Stability against breakup of charges (+3, +3, −2, −2, −2) of masses (1.5, 1.5, 1, 1, 1)

Five point charges move in continuous three-dimensional space, with H = Σ pᵢ²/2mᵢ + Σᵢ<ⱼ qᵢqⱼ/rᵢⱼ and ħ = 1. Particles 1 to 5 have charges +3, +3, −2, −2, −2 and masses 1.5, 1.5, 1, 1, 1. E is the bottom of the spectrum, at zero total momentum. No exclusion principle is imposed, as if identical particles were bosons or all had different internal states. Labels such as 13 name groups of particles. Is there a bound state, and by how much?

All bounds are rounded outwards (lower ones down, upper ones up). Percentages come from the printed numbers and, except the first trial function's, are rounded down.

By the HVZ theorem the continuum starts at the lowest breakup into two fragments. A trial energy proves binding only against lower bounds on those. A fragment with no attraction counts as 0, and a pair with attraction −g/r and ν = 1/mᵢ + 1/mⱼ has −g²/(2ν). Triples are bounded below by a verified local energy (Barta) or by their pairs, and quadruples by a splitting into triples. Upper bounds come from Gaussians or from their own breakups. Rounded outwards:
13, 14, 15, 23, 24, 25: g = 6, ν = 5/3, energy −10.8
123, 124, 125: [−10.8180, −10.8000], not shown to be below its pair 13
134, 135, 145, 234, 235, 245: [−14.0508, −14.0163], at least 29% below its pair 13
1234, 1235, 1245: [−23.5605, −21.6000]
1345, 2345: [−16.2200, −14.0163]

The breakups, up to symmetry, are:
fragments | their charges | energy
134 + 25 | −1, +1 | [−24.8508, −24.8163]
1234 + 5 | +2, −2 | [−23.5605, −21.6000]
1345 + 2 | −3, +3 | [−16.2200, −14.0163]
123 + 45 | +4, −4 | [−10.8180, −10.8000]
345 + 12 | −6, +6 | 0
The lowest is 134 + 25. If the lowest breakup has oppositely charged fragments, their 1/r tail binds them. Here every breakup is of that type. So the system is bound whatever a trial function gives.

A first trial function is exp(−Σ aᵢⱼrᵢⱼ²), with a₁₃ = a₁₄ = a₁₅ = a₂₃ = a₂₄ = a₂₅ = 1.3 and the rest zero. Its kinetic energy is (3/2)Σaν ≈ (3/2)(6 × 1.3 × 5/3) ≈ 19.50. Each ⟨1/r⟩ is √(8/(πΩ)), where Ω is the pair's resistance in a network of conductances aᵢⱼ: Ω₁₂ = 0.5128, Ω₁₃ = Ω₁₄ = Ω₁₅ = Ω₂₃ = Ω₂₄ = Ω₂₅ = 0.5128, Ω₃₄ = Ω₃₅ = Ω₄₅ = 0.7692. The potential energy is 9 × 2.228 − 36 × 2.228 + 12 × 1.819 ≈ −38.33. The total, about −18.83, is 24% short of −24.8508.

Sums of such Gaussians, symmetrized and with every aᵢⱼ locally optimized as a random search adds terms, under a growing cap on their widths, give in ball arithmetic the upper bounds U. Margins are relative, and rounded down.
Gaussians | U | margin below −24.8508 | below −24.8163 (no proof) | seconds
1 | −25.18 | 1.32% | 1.46% | 0.03
4 | −27.62 | 11.1% | 11.2% | 0.2
12 | −28.20 | 13.4% | 13.6% | 1.1
35 | −28.3058 | 13.9% | 14.0% | 3.8
100 | −28.3221 | 13.9% | 14.1% | 14
300 | −28.3237 | 13.9% | 14.1% | 81

U first passes −24.8508 with one Gaussian. The system is bound, by at least 3.47. A separate splitting of H into triples gives E ≥ −37.218, so the binding energy is at most 12.5.

In the last trial state (⟨1/r⟩ is rounded so as to raise the energy, and ⟨r⟩ is uncertified):
pairs | qᵢqⱼ | ⟨1/r⟩ | ⟨r⟩ | ⟨r⟩ of the pair alone
12 | +9 | 1.7314 | 0.711 | –
13, 14, 15, 23, 24, 25 | −6 | 2.5886 | 0.595 | 0.417
34, 35, 45 | +4 | 1.7470 | 0.746 | –